At which order in the interaction does each density-matrix bound fail? The cyanide ion (CN⁻), (6e, 6o)

The bond length is set to 1.18 Å. H is the Coulomb Hamiltonian of 6 electrons in the 6 active orbitals of a ¹A₁ CASSCF/def2-SVP solution, with 4 inner orbitals (4 a₁) kept full. The orbitals listed are the canonical Hartree–Fock orbitals of this H. This finite model is defined by its integrals in double precision, and its lower bounds say nothing about the continuum.

Orbitals (C2v labels; main atomic weights):
1 (a₁): σ; N 2p 51%, C 2p 37%
2 (b₁), 3 (b₂): π; N 2p 59%, C 2p 41%
4 (b₁), 5 (b₂): π*; C 2p 57%, N 2p 41%
6 (a₁): σ*; C 2p 32%, N 2p 22%, C 2s 22%

The determinant Φ with occupations |222000⟩ lies at −92.2164 hartree. E is H's lowest singlet eigenvalue, in millihartree (mEh) from there, and −E will be called the correlation energy. Now let F be Φ's Fock operator and H(λ) = F + λ(H − F), with integrals again in double precision. E(λ) is its lowest singlet eigenvalue minus ⟨Φ|H(λ)|Φ⟩. How do the lower bounds on E(λ)/λ² depend on λ?

Energy bounds are rounded outwards (lower ones down, upper ones up). The gaps and percentages that follow come from the printed numbers.

⟨H⟩ is linear in the one- and two-electron density matrices (the moments), so its minimum under conditions that every state obeys is a lower bound, here certified in interval arithmetic. The minimizing moments are called the optimum. With annihilators a, occupations n = a†a and their total N, ⟨B†B⟩ ≥ 0 for any linear combination B of monomials aa (D), a†a† (Q) or a†a (G). For aaa (T1) or a†aa (T2), the three-electron terms cancel in ⟨B†B + BB†⟩ ≥ 0. The moments are spin-invariant, and obey the sum rules ⟨X(N − 6)⟩ = ⟨XS_z⟩ = 0 for X = 1 or a†a.

The orbital energies are −547, −162, −162, 673, 673, 1547 mEh. As λ → 0, E/λ² tends to the MP2 energy. In it, moving electrons i,j → a,b gives −c(x² + y² − xy)/Δ, with the repulsion integrals x = (i,a|j,b) and y = (i,b|j,a), the rise Δ in orbital energies, and c = 1, 2 or 4 orderings of the indices. The largest terms are:
2,3 → 4,5: (2,4|3,5) = −126 and (2,5|3,4) = −15, so −4×(126² + 15² − 126×15)/1670 = −34.0
1,2 → 4,6: (1,4|2,6) = −22 and (1,6|2,4) = −128, so −4×(22² + 128² − 22×128)/2929 = −19.2
1,3 → 5,6: (1,5|3,6) = 22 and (1,6|3,5) = 128, so −4×(22² + 128² − 22×128)/2929 = −19.2
2,2 → 4,4: (2,4|2,4) = 157, so −157²/1670 = −14.8
3,3 → 5,5: (3,5|3,5) = 157, so −157²/1670 = −14.8
1,1 → 6,6: (1,6|1,6) = 173, so −173²/4188 = −7.1
From unrounded integrals, all terms add up to −109.91 (uncertified).

Bounds on E/λ², from above by the numerically exact full-CI state Ψ, with each gap as a share of that correlation energy. Pauli caps each spin orbital at one electron, and – was not solved.
λ | weight of Φ | upper | D+Pauli | DQ | DG | DQG | DQG+T1 | DQG+T1+T2
1/32 | 0.99995 | −109.8813 | −7195 (6448%) | −487 (343%) | −112.93 (2.8%) | −110.198 (0.29%) | −110.0342 (0.14%) | –
1/16 | 0.99979 | −109.8565 | −3873 (3426%) | −491 (347%) | −112.94 (2.8%) | −110.184 (0.30%) | −110.0185 (0.15%) | –
1/8 | 0.9992 | −109.8212 | −2221 (1922%) | −501 (356%) | −113.01 (2.9%) | −110.188 (0.33%) | −110.0172 (0.18%) | −109.8234 (0.0020%)
1/4 | 0.9967 | −109.8166 | −1415 (1189%) | −520 (374%) | −113.26 (3.1%) | −110.331 (0.47%) | −110.142 (0.30%) | −109.8317 (0.014%)
1/2 | 0.9865 | −110.1528 | −1045 (849%) | −561 (409%) | −114.33 (3.8%) | −111.249 (1.0%) | −110.968 (0.74%) | −110.2532 (0.091%)
1 | 0.941 | −113.162 | −896 (692%) | −636 (462%) | −119.55 (5.6%) | −116.63 (3.1%) | −115.83 (2.4%) | −113.783 (0.55%)
2 | 0.312 | −162.932 | −845 (419%) | −803 (393%) | −172.78 (6.0%) | −171.34 (5.2%) | −167.36 (2.7%) | −164.762 (1.1%)
−1/2 | 0.9867 | −110.7483 | −1816 (1540%) | −415 (275%) | −114.06 (3.0%) | −111.883 (1.0%) | −111.676 (0.84%) | −110.8063 (0.052%)
−1 | 0.947 | −111.644 | −1109 (893%) | −362 (224%) | −117.01 (4.8%) | −115.29 (3.3%) | −115.07 (3.1%) | −112.012 (0.33%)
seconds at λ = 1 | – | – | 0.03 | 0.04 | 0.06 | 0.07 | 0.1 | 0.4

If a gap in E goes as λᵖ, then doubling λ multiplies the gap in E/λ² by 2ᵖ⁻².
conditions | λ | p
D+Pauli | 1/32 to 1/16 | 2 + log₂(3763.1435/7085.1187) = 1.1
DQ | 1/32 to 1/16 | 2 + log₂(381.1435/377.1187) = 2.0
DG | 1/32 to 1/16 | 2 + log₂(3.0835/3.0487) = 2.0
DQG | 1/32 to 1/16 | 2 + log₂(0.3275/0.3167) = 2.0
DQG+T1 | 1/32 to 1/16 | 2 + log₂(0.1620/0.1529) = 2.1
DQG+T1+T2 | 1/8 to 1/4 | 2 + log₂(0.0151/0.0022) = 4.8
To judge by these couplings: D+Pauli fails already at first order; DQ, DG, DQG and DQG+T1 get the second-order (MP2) term wrong; DQG+T1+T2 has an error that falls much faster than λ².

An eigenvalue is the least value of a condition's mean square over B with coefficients of norm 1. These are uncertified, like the moments below (– if above −10⁻⁵).
λ | 1/8 | 1/4 | 1/2 | 1 | 2 | −1/2 | −1
G at the DQ optimum | −0.025 | −0.10 | −0.37 | −1.1 | −2.0 | −0.22 | −0.52
T1 at the DQG optimum | −0.00001 | −0.00005 | −0.00029 | −0.0010 | −0.022 | −0.00016 | −0.00038
T2 at the DQG optimum | −0.00002 | −0.00007 | −0.00038 | −0.0016 | −0.034 | −0.00023 | −0.0018

At λ = 1/4, the DQ optimum violates G, for example on orbitals 1 [σ], 2 [π], 4 [π*] and 6 [σ*]. Take B₁ = a†₄↑a₂↑, B₂ = a†₂↓a₄↓ and B₃ = a†₁↑a₆↑.
rounded mean of | Ψ | DQ
B₁†B₁ = n₂↑(1−n₄↑) = n₂↑ − n₂↑n₄↑ | 0.9986 | 0.9954
B₂†B₂ = (1−n₂↓)n₄↓ = n₄↓ − n₂↓n₄↓ | 0.0014 | 0.0046
B₃†B₃ = (1−n₁↑)n₆↑ = n₆↑ − n₁↑n₆↑ | 0.0005 | 0.0046
B₁†B₂ = a†₂↑a₄↑a†₂↓a₄↓ = a†₂↑a†₂↓a₄↓a₄↑ | −0.0243 | −0.0701
B₁†B₃ = a†₂↑a₄↑a†₁↑a₆↑ = −a†₁↑a†₂↑a₆↑a₄↑ | 0.0086 | 0.0680
B₂†B₃ = a†₄↓a₂↓a†₁↑a₆↑ = −a†₁↑a†₄↓a₆↑a₂↓ | −0.0006 | 0.0000
For B = B₁ + 5B₂ − 5B₃, the last column gives ⟨B†B⟩ = 0.9954 + 25×0.0046 + 25×0.0046 − 10×0.0701 − 10×0.0680 − 50×0.0000 = −0.1556, against 0.7471 in Ψ.

At λ = 1/4, the DQG optimum violates T1, for example on orbitals 2, 3 [π] and 4, 5 [π*]. Take B₁ = a₅↓a₅↑a₂↑, B₂ = a₅↑a₄↑a₃↓ and B₃ = a₄↓a₄↑a₂↑ (braces are anticommutators).
rounded mean of | Ψ | DQG
{B₁†, B₁} = n₂↑n₅↑n₅↓ + (1−n₂↑)(1−n₅↑)(1−n₅↓) = 1 − n₂↑ − n₅↑ − n₅↓ + n₂↑n₅↑ + n₂↑n₅↓ + n₅↑n₅↓ | 0.001380 | 0.001339
{B₂†, B₂} = n₃↓n₄↑n₅↑ + (1−n₃↓)(1−n₄↑)(1−n₅↑) | 0.000706 | 0.000694
{B₃†, B₃} = n₂↑n₄↑n₄↓ + (1−n₂↑)(1−n₄↑)(1−n₄↓) | 0.000023 | 0.000003
{B₁†, B₂} = −[n₅↑ + (1−n₅↑)]a†₂↑a†₅↓a₄↑a₃↓ = −a†₂↑a†₅↓a₄↑a₃↓ | −0.000960 | −0.000966
{B₁†, B₃} = [n₂↑ + (1−n₂↑)]a†₅↑a†₅↓a₄↓a₄↑ = a†₅↑a†₅↓a₄↓a₄↑ | 0.000130 | 0.000065
{B₂†, B₃} = [n₄↑ + (1−n₄↑)]a†₃↓a†₅↑a₄↓a₂↑ = a†₃↓a†₅↑a₄↓a₂↑ | −0.000083 | −0.000083
For B = 2B₁ + 3B₂ + 4B₃, the last column gives ⟨B†B + BB†⟩ = 4×0.001339 + 9×0.000694 + 16×0.000003 − 12×0.000966 + 16×0.000065 − 24×0.000083 = −0.000894, against 0.000810 in Ψ.

At λ = 2, the DQ optimum violates G, for example on orbitals 2, 3 [π] and 4, 5 [π*]. Take B₁ = a†₃↓a₅↓ and B₂ = a†₂↑a₄↑.
rounded mean of | Ψ | DQ
B₁†B₁ = (1−n₃↓)n₅↓ = n₅↓ − n₃↓n₅↓ | 0.275 | −0.065
B₂†B₂ = (1−n₂↑)n₄↑ = n₄↑ − n₂↑n₄↑ | 0.275 | −0.065
B₁†B₂ = a†₅↓a₃↓a†₂↑a₄↑ = −a†₂↑a†₅↓a₄↑a₃↓ | 0.111 | 0.500
The last column's −0.065 for B₁ is already impossible, and the cross term makes it worse. For B = B₁ − B₂, ⟨B†B⟩ = −0.065 − 0.065 − 2×0.500 = −1.130, against 0.328 in Ψ.

At λ = 2, the DQG optimum violates T1, for example on orbitals 1 [σ], 2 [π], 4 [π*] and 6 [σ*]. Take B₁ = a₄↑a₁↓a₁↑ and B₂ = a₆↑a₂↓a₁↑.
rounded mean of | Ψ | DQG
{B₁†, B₁} = n₁↑n₁↓n₄↑ + (1−n₁↑)(1−n₁↓)(1−n₄↑) = 1 − n₁↑ − n₁↓ − n₄↑ + n₁↑n₁↓ + n₁↑n₄↑ + n₁↓n₄↑ | 0.335 | 0.382
{B₂†, B₂} = n₁↑n₂↓n₆↑ + (1−n₁↑)(1−n₂↓)(1−n₆↑) | 0.039 | 0.008
{B₁†, B₂} = [n₁↑ + (1−n₁↑)]a†₁↓a†₄↑a₆↑a₂↓ = a†₁↓a†₄↑a₆↑a₂↓ | 0.096 | 0.086
In the last column the cross term's size exceeds the Cauchy–Schwarz limit √(0.382×0.008) = 0.055. For B = B₁ − 4B₂, ⟨B†B + BB†⟩ = 0.382 + 16×0.008 − 8×0.086 = −0.178, against 0.191 in Ψ.

At λ = −1, the DG optimum violates Q, for example on orbitals 2, 3 [π] and 4, 5 [π*]. Take B₁ = a†₅↑a†₅↓, B₂ = a†₄↑a†₄↓, B₃ = a†₂↑a†₂↓ and B₄ = a†₃↑a†₃↓.
rounded mean of | Ψ | DG
B₁†B₁ = (1−n₅↑)(1−n₅↓) = 1 − n₅↑ − n₅↓ + n₅↑n₅↓ | 0.9635 | 0.9614
B₂†B₂ = (1−n₄↑)(1−n₄↓) = 1 − n₄↑ − n₄↓ + n₄↑n₄↓ | 0.9635 | 0.9614
B₃†B₃ = (1−n₂↑)(1−n₂↓) = 1 − n₂↑ − n₂↓ + n₂↑n₂↓ | 0.0078 | 0.0091
B₄†B₄ = (1−n₃↑)(1−n₃↓) = 1 − n₃↑ − n₃↓ + n₃↑n₃↓ | 0.0078 | 0.0091
B₁†B₂ = a₅↓a₅↑a†₄↑a†₄↓ = a†₄↑a†₄↓a₅↓a₅↑ | 0.0010 | 0.0032
B₁†B₃ = a₅↓a₅↑a†₂↑a†₂↓ = a†₂↑a†₂↓a₅↓a₅↑ | 0.0055 | 0.0144
B₁†B₄ = a₅↓a₅↑a†₃↑a†₃↓ = a†₃↑a†₃↓a₅↓a₅↑ | 0.0853 | 0.0961
B₂†B₃ = a₄↓a₄↑a†₂↑a†₂↓ = a†₂↑a†₂↓a₄↓a₄↑ | 0.0853 | 0.0961
B₂†B₄ = a₄↓a₄↑a†₃↑a†₃↓ = a†₃↑a†₃↓a₄↓a₄↑ | 0.0055 | 0.0144
B₃†B₄ = a₂↓a₂↑a†₃↑a†₃↓ = a†₃↑a†₃↓a₂↓a₂↑ | 0.0010 | 0.0010
For B = B₁ + B₂ − 7B₃ − 7B₄, the last column gives ⟨B†B⟩ = 0.9614 + 0.9614 + 49×0.0091 + 49×0.0091 + 2×0.0032 − 14×0.0144 − 14×0.0961 − 14×0.0961 − 14×0.0144 + 98×0.0010 = −0.1750, against 0.2490 in Ψ.

The DQ gap is 82 times the DG gap with repulsion (λ = 1), and 47 times it with attraction (λ = −1).